¹¹²Cs in the d5/2–g7/2 shell model with a Gaussian force

¹¹²Cs is modelled as five protons and seven neutrons outside an inert ¹⁰⁰Sn core, in the finite basis of the orbits 1d5/2 and 0g7/2 at ε = 0 and 0.2 MeV. They interact only through the force v exp(−r₁₂²/(0.6 b)²), for oscillator orbitals of length b, with v = −72, −48, 24 and 120 MeV in triplet-even, singlet-even, triplet-odd and singlet-odd states. Bound the ground-state energy E, the lowest of 485,302 levels.

Bounds are rounded outwards (lower ones down, upper ones up). Gaps come from the printed numbers, and each set of other percentages is rounded to sum to 100%, counting any unlisted rest.

Diagonal elements of the interaction V, in MeV:
d5/2–d5/2, J = 0…5: −0.82, −0.19, −0.16, −0.36, −0.06, −0.96
d5/2–g7/2, J = 1…6: −1.47, −0.57, −0.38, −0.32, −0.14, −0.34 (T = 0) and 0.24, 0.10, 0.07, −0.04, 0.03, −0.28 (T = 1)
g7/2–g7/2, J = 0…7: −0.76, 0.01, −0.17, −0.16, −0.07, −0.35, −0.02, −1.03
Between J = 0 pairs in d5/2, g7/2, V ≈ [−0.82, −0.47; −0.47, −0.76].

Average over all determinants of protons (d5/2)⁵, neutrons (d5/2)⁶ (g7/2)¹. Pair counts times means of the unrounded V, isospin 0 then 1, are 17.5·(−0.653) + 37.5·(−0.144) for d5/2–d5/2 and 2.5·(−0.390) + 8.5·(−0.039) for d5/2–g7/2. With Σε = 0.2, this centroid gives E ≤ −17.93.

H is the sum over 66 pairs of V + (ε₁ + ε₂)/11, whose lowest eigenvalues, with their (J, T), are at least −1.618 (1, 0), −1.246 (0, 1), −0.998 (7, 0) and −0.971 (5, 0). So E ≥ 66·(−1.618) ≥ −106.79. By Yang's bound one pair state holds at most 12·18/(2·28) = 27/7 pairs, so filling the multiplets gives E ≥ (81/7)·(−1.618) + (81/7)·(−1.246) + (300/7)·(−0.998) ≥ −75.92.

Minimizing ⟨H⟩ over two-body density matrices that obey necessary conditions gives a lower bound. Coupled to good angular momentum, the matrix has 43 entries, with ⟨T²⟩ ≥ 2. D, Q and G require ⟨O†O⟩ ≥ 0 for O = aa, a†a† and a†a, and T1 and T2 require ⟨O†O + OO†⟩ ≥ 0 for a†a†a† and a†a†a, in blocks labelled by the rank and isospin of O. Where a row's optimum clearly violates a block not yet imposed, one is named. The last row gives up isospin averaging, to fix exactly Z = 5 valence protons.
conditions | blocks, largest size | E ≥ | gap | violated eigenvalue | time
D | 14, 3 | −89.63 | 8644% | G(1, 0): −4.6 | 10 ms
DQ | 28, 3 | −89.55 | 8634% | G(1, 0): −4.4 | 20 ms
DG | 30, 4 | −22.72 | 484% | T2(5/2, 1/2): −0.24 | 30 ms
DQG | 44, 4 | −22.72 | 484% | T2(5/2, 1/2): −0.24 | 40 ms
+T1 | 63, 17 | −22.22 | 423% | T2(7/2, 1/2): −0.16 | 0.1 s
+T2 | 84, 49 | −20.60 | 226% | – | 0.5 s
+sharp Z | 88, 97 | −19.90 | 140% | – | 6 s
From above, Hartree–Fock (0.3 s) gives −18.02 and diagonalization (485,302 states, 96 s) gives −18.75. So −19.90 ≤ E ≤ −18.75 MeV, with the lower bound from the +sharp Z row, whose own certificate isn't printed. Gaps to that upper bound are shares of 0.82 MeV, the trial state's gain below the centroid.

In the trial state, the DQG certificate's squares make up its gap of 3.97 MeV (G 83%, D 17%). Of its 16 G blocks, these matter most. Listed, from unrounded values, are the lowest eigenvalue at the DQ optimum, the MeV lost if the block is dropped, its squares' value in the trial state, and the main transitions in its leading square.
block | eigenvalue | loss | value | transitions
(1, 1) | −1.74 | 4.1 | 1.32 | 50% g7/2→g7/2, 27% d5/2→d5/2, 17% g7/2→d5/2
(3, 0) | −4.31 | 2.5 | 0.36 | 47% g7/2→g7/2, 32% d5/2→d5/2, 16% g7/2→d5/2
(1, 0) | −4.41 | 2.5 | 0.29 | 41% g7/2→d5/2, 29% d5/2→d5/2, 21% g7/2→g7/2
(5, 0) | −4.21 | 2.2 | 0.54 | 43% g7/2→d5/2, 26% g7/2→g7/2, 20% d5/2→d5/2
(2, 1) | −0.96 | 0.25 | 0.23 | 57% g7/2→g7/2, 35% d5/2→d5/2, 7% g7/2→d5/2
(6, 0) | −1.92 | 0.18 | 0.25 | 68% g7/2→d5/2, 32% d5/2→g7/2
(3, 1) | −1.55 | 0.13 | 0.16 | 50% d5/2→d5/2, 49% g7/2→g7/2
(0, 1) | 0.09 | 0.016 | 0.04 | 95% d5/2→d5/2, 5% g7/2→g7/2

The orbits' occupations (uncertified), and the number of pairs in the fullest J = 0 isotriplet, with I the total spin:
optimum | d5/2 | g7/2 | pairs | ⟨I²⟩
DQ | 6.00 | 6.00 | 46.00 | −1430.0
DQG | 7.27 | 4.73 | 3.22 | 0.0
+T1 | 7.53 | 4.47 | 3.45 | 0.0
+T2 | 10.30 | 1.70 | 3.03 | 3.2
Hartree–Fock | 10.99 | 1.01 | 2.50 | 21.0
diagonalization | 10.39 | 1.61 | 2.49 | 30.0

With ⟨H⟩ ≤ −18.75 added, the last rung proves that the lowest state has, on average, 5.24 to 10.89 nucleons in d5/2 and 1.11 to 6.76 in g7/2. So d5/2 holds at least 0.11 fewer than the 11 of simple filling.